Bounds on the lowest ²B₃u and ⁴B₃u levels of He₂H₂³⁺ (60° rhombus, R = 2.5 bohr)

Three electrons move in the continuum around fixed nuclei: He(1), H(1), He(2) and H(2) go round a rhombus of side R, whose angle at He(1) is 60°, where R = 2.5. In atomic units Ĥ = h₁ + h₂ + h₃ + 1/r₁₂ + 1/r₁₃ + 1/r₂₃, with h = −∇²/2 − 2/r_He(1) − 1/r_H(1) − 2/r_He(2) − 1/r_H(2). Energies omit the nuclear repulsion, 1/2.5 + 4·2/2.5 + 4/4.33 ≈ 4.524. The point group is D2h, with He(1) at (2.17, 0, 0), H(1) at (0, 1.25, 0), He(2) at (−2.17, 0, 0) and H(2) at (0, −1.25, 0). In each of the sectors ²B₃u (transforming like x) and ⁴B₃u, the levels are E₀ ≤ E₁ ≤ …, with each multiplet counted once. Enclose E₀.

Bounds are rounded outwards (lower ones and ρ down, upper ones up). Percentage gaps come from the printed numbers.

The simplest bound unites the centres. With the hydrogen-like g_A = −∇²/2 − 6/r_A, h = (1/3)g_He(1) + (1/6)g_H(1) + (1/3)g_He(2) + (1/6)g_H(2), so dropping the repulsion and filling each g's shells gives at least −40.5 for doublets (1s² 2s) and −27 for quartets (1s 2s 2p). The states of h below −0.87 are counted by the eigenvalues above 1 of its Birman–Schwinger kernel. Expanding that in 2024 Sturmians, with a bound on the rest, shows that eigenvalue number 27 is at most 0.981, so there are only 26: 7×ag + 5×b₃u + 4×b₂u + 4×b₁u + 2×b₁g + 2×b₂g + b₃g + au. Gaussian orbitals |i⟩ approximate those, and b₃g + 3×ag + 2×b₃u + b₂u + b₁g + b₁u + b₂g more allow for correlation. Bounds on their residuals prove h ≥ Σ eᵢ|i⟩⟨i| − 0.87(1 − P), where P projects on all 36. These are the main ones used below, with their radius about the centre of charge, their mean inverse distance from each kind of centre (which shows where they sit) and their e:

orbital | √⟨r²⟩ | ⟨1/r_He(1)⟩ | ⟨1/r_H(1)⟩ | e
1ag | 2.17 | 1.05 | 0.44 | −3.3107
1b₃u | 2.25 | 1.11 | 0.41 | −3.2761
2ag | 1.65 | 0.55 | 0.77 | −2.5258
1b₂u | 1.87 | 0.40 | 0.82 | −2.2237
1b₁u | 2.3 | 0.40 | 0.46 | −1.8390
1b₁g | 2.7 | 0.44 | 0.42 | −1.6332
2b₃u | 2.3 | 0.56 | 0.50 | −1.5920
3ag | 3.0 | 0.36 | 0.42 | −1.5236
4ag | 2.8 | 0.35 | 0.46 | −1.3758
5ag | 3.8 | 0.36 | 0.32 | −1.2083

Without repulsion a configuration has its bare energy, the sum of its e. Bazley's projection restores part of the repulsion: by Cauchy–Schwarz, 1/r₁₂ is at least the operator that is (Q r₁₂ Q)⁻¹ on a set Q of orbital pairs and 0 elsewhere. One use of it is to split Ĥ into pairs, as half the sum of hᵢ + hⱼ + 2/rᵢⱼ. Each term is then above −6.094 (³B₃u) as a triplet and −6.095 (¹Ag) as a singlet. That gives (3/4)(−6.094 − 6.095) ≥ −9.142 for doublets, which have on average 3/2 pairs of each kind, and (3/2)(−6.094) ≥ −9.141 for quartets, whose three pairs are all triplets. With the three projected repulsions kept together, a state with an electron outside P is only known to lie above the other two electrons' bound plus that electron's −0.87. That is a ceiling on the bounds, at −6.340 − 0.87 = −7.210 for doublets and −6.338 − 0.87 = −7.208 for quartets. With all pairs in Q, the sectors with the lowest bounds are:

sector | lowest configuration | bare | configurations | E₀ ≥
²B₃u | (1ag)² 1b₃u | −3.3107 − 3.3107 − 3.2761 = −9.8975 | 2151 | −8.466
²Ag | 1ag (1b₃u)² | −3.3107 − 3.2761 − 3.2761 = −9.8629 | 2194 | −8.388
²B₂u | (1ag)² 1b₂u | −3.3107 − 3.3107 − 2.2237 = −8.8451 | 1961 | −7.789
²B₁g | 1ag 1b₃u 1b₂u | −3.3107 − 3.2761 − 2.2237 = −8.8105 | 1919 | −7.774
²B₁u | (1ag)² 1b₁u | −3.3107 − 3.3107 − 1.8390 = −8.4604 | 1961 | −7.435
⁴B₃u | 1ag 1b₃u 2ag | −3.3107 − 3.2761 − 2.5258 = −9.1126 | 953 | −8.042
⁴B₁g | 1ag 1b₃u 1b₂u | −3.3107 − 3.2761 − 2.2237 = −8.8105 | 907 | −7.795
⁴B₂g | 1ag 1b₃u 1b₁u | −3.3107 − 3.2761 − 1.8390 = −8.4258 | 907 | −7.441
⁴B₂u | 1ag 1b₃u 1b₁g | −3.3107 − 3.2761 − 1.6332 = −8.2200 | 893 | −7.234
⁴Ag | 1ag 1b₃u 2b₃u | −3.3107 − 3.2761 − 1.5920 = −8.1788 | 922 | ceiling

The next bare energies in ²B₃u are 1ag 1b₃u 2ag at −9.1126, 1b₃u (2ag)² at −8.3277 and (1ag)² 2b₃u at −8.2134. The next bare energies in ⁴B₃u are 1ag 1b₃u 3ag at −8.1104, 1ag 1b₃u 4ag at −7.9626 and 1ag 1b₃u 5ag at −7.7951. With Q limited to pairs of the lowest orbitals (26 s in all), the ceiling and the first two levels' bounds are:

orbitals | ²B₃u ceiling | E₀ ≥ | E₁ ≥ | ⁴B₃u ceiling | E₀ ≥ | E₁ ≥
2 | −7.217 | −8.872 | −8.554 | −7.216 | −8.872 | −7.870
3 | −7.214 | −8.540 | −8.014 | −7.212 | −8.109 | −7.866
4 | −7.214 | −8.539 | −8.012 | −7.212 | −8.109 | −7.866
6 | −7.214 | −8.537 | −8.012 | −7.212 | −8.108 | −7.866
9 | −7.212 | −8.524 | −7.937 | −7.210 | −8.067 | −7.716
13 | −7.212 | −8.514 | −7.934 | −7.210 | −8.064 | −7.548
26 | −7.211 | −8.505 | −7.918 | −7.209 | −8.055 | −7.239
31 | −7.211 | −8.491 | −7.911 | −7.209 | −8.049 | −7.234
36 | −7.210 | −8.466 | −7.884 | −7.208 | −8.042 | −7.229

For a normalized ψ of K symmetrized correlated Gaussians, λ = ⟨Ĥ⟩ is an upper bound and r = (Ĥ − λ)ψ is the residual. If λ < ρ ≤ E₁, then (Ĥ − E₀)(Ĥ − ρ) ≥ 0, which gives Temple's E₀ ≥ λ − ‖r‖²/(ρ − λ). Even with half its kinetic energy, h is certified to stay above −6.7. So with T the electrons' kinetic energy and any s > 0, Ĥ + c ≥ (T + s)/2 for c = 20.1 + s/2. Dividing the product by Ĥ + c discounts the residual's short wavelengths, and gives the weighted bound E₀ ≥ λ − μ(ρ + c)/(ρ − λ) for a certified μ ≥ 2⟨r|(T + s)⁻¹|r⟩. Both norms are rounded up far enough to cover the rounding of λ.

²B₃u has ρ = −7.884, s = 5 and c = 22.6:

K | λ | ‖r‖² | μ | Temple's bound | weighted bound | seconds
2 | −8.021 | 9.87 | 0.418 | −80.1 | −52.921 | 0.2
4 | −8.243 | 8.65 | 0.191 | −32.4 | −16.073 | 0.4
8 | −8.341 | 6.88 | 0.0926 | −23.4 | −11.323 | 0.9
16 | −8.383 | 4.80 | 0.0334 | −18.01 | −9.368 | 2.4
32 | −8.398 | 2.62 | 0.0102 | −13.50 | −8.691 | 7.7
64 | −8.4022 | 1.52 | 0.00245 | −11.34 | −8.4718 | 28
128 | −8.4032 | 0.706 | 0.000552 | −9.77 | −8.4189 | 100

In the last row ρ − λ = 0.5192, so the weighted bound subtracts 0.000552·14.716/0.5192 ≤ 0.0157.

⁴B₃u has ρ = −7.229, s = 5 and c = 22.6:

K | λ | ‖r‖² | μ | Temple's bound | weighted bound | seconds
2 | −7.883 | 9.30 | 0.210 | −22.2 | −12.819 | 0.1
4 | −7.974 | 6.18 | 0.0758 | −16.27 | −9.538 | 0.3
8 | −8.006 | 4.37 | 0.0252 | −13.64 | −8.505 | 0.8
16 | −8.019 | 2.33 | 0.0105 | −10.97 | −8.224 | 2.1
32 | −8.0242 | 1.46 | 0.00270 | −9.87 | −8.0764 | 7.5
64 | −8.0254 | 0.712 | 0.000650 | −8.920 | −8.0380 | 28
128 | −8.02570 | 0.394 | 0.000128 | −8.521 | −8.02817 | 120

In the last row ρ − λ = 0.79670, so the weighted bound subtracts 0.000128·15.371/0.79670 ≤ 0.00247.

Here are the lower bounds together. In brackets is each one's gap to the best upper bound, relative to the ionization energy (the ion's ground energy, from a separate trial function, less this level's upper bound: −6.335 + 8.403 = 2.068 for ²B₃u) and the mean electron repulsion (1.059 for ⁴B₃u).

method | ²B₃u | ⁴B₃u
united centres | −40.5 (1552%) | −27 (1792%)
bare | −9.8975 (72%) | −9.1126 (103%)
pairs | −9.142 (36%) | −9.141 (105%)
Bazley, 36 orbitals | −8.466 (3.0%) | −8.042 (1.5%)
Temple | −9.77 (66%) | −8.521 (47%)
weighted | −8.4189 (0.76%) | −8.02817 (0.23%)
E₀ ∈ | [−8.4189, −8.4032] | [−8.02817, −8.02570]

⁴B₃u − ²B₃u is in [0.37503, 0.39320], and the first row whose bound on ⁴B₃u proves that order is "Bazley, 36 orbitals". Adding at least 4.523 for the centres puts ²B₃u above −3.896, at least 0.951 above separated ground-state He + He⁺ + H⁺ + H⁺ (at most −(2 − 5/16)² − 2 ≤ −4.847, by a screened 1s² trial function). Adding at least 4.523 for the centres puts ⁴B₃u above −3.506, at least 0.994 above separated ground-state He⁺ + He⁺ + H + H⁺ (−2 − 2 − 1/2 = −4.5). The lowest doublet is ²B₃u, as the same methods give ²Ag ≥ −8.388, ²B₂u ≥ −7.789, ²B₁g ≥ −7.774 and at least −7.435 in every other sector. The lowest quartet is ⁴B₃u, as the same methods give ⁴B₁g ≥ −7.795, ⁴B₂g ≥ −7.441, ⁴B₂u ≥ −7.234 and at least −7.208 in every other sector. The last trial functions have these means, which are not bounds (Σ runs over the electrons or their pairs, and equivalent centres are averaged):

state | kinetic energy | r₁₂ | Σ1/rᵢⱼ | Σ1/r_He(1) | Σ1/r_H(1)
²B₃u | 4.556 | 3.24 | 1.317 | 2.870 | 1.399
⁴B₃u | 4.906 | 3.26 | 1.059 | 2.691 | 1.614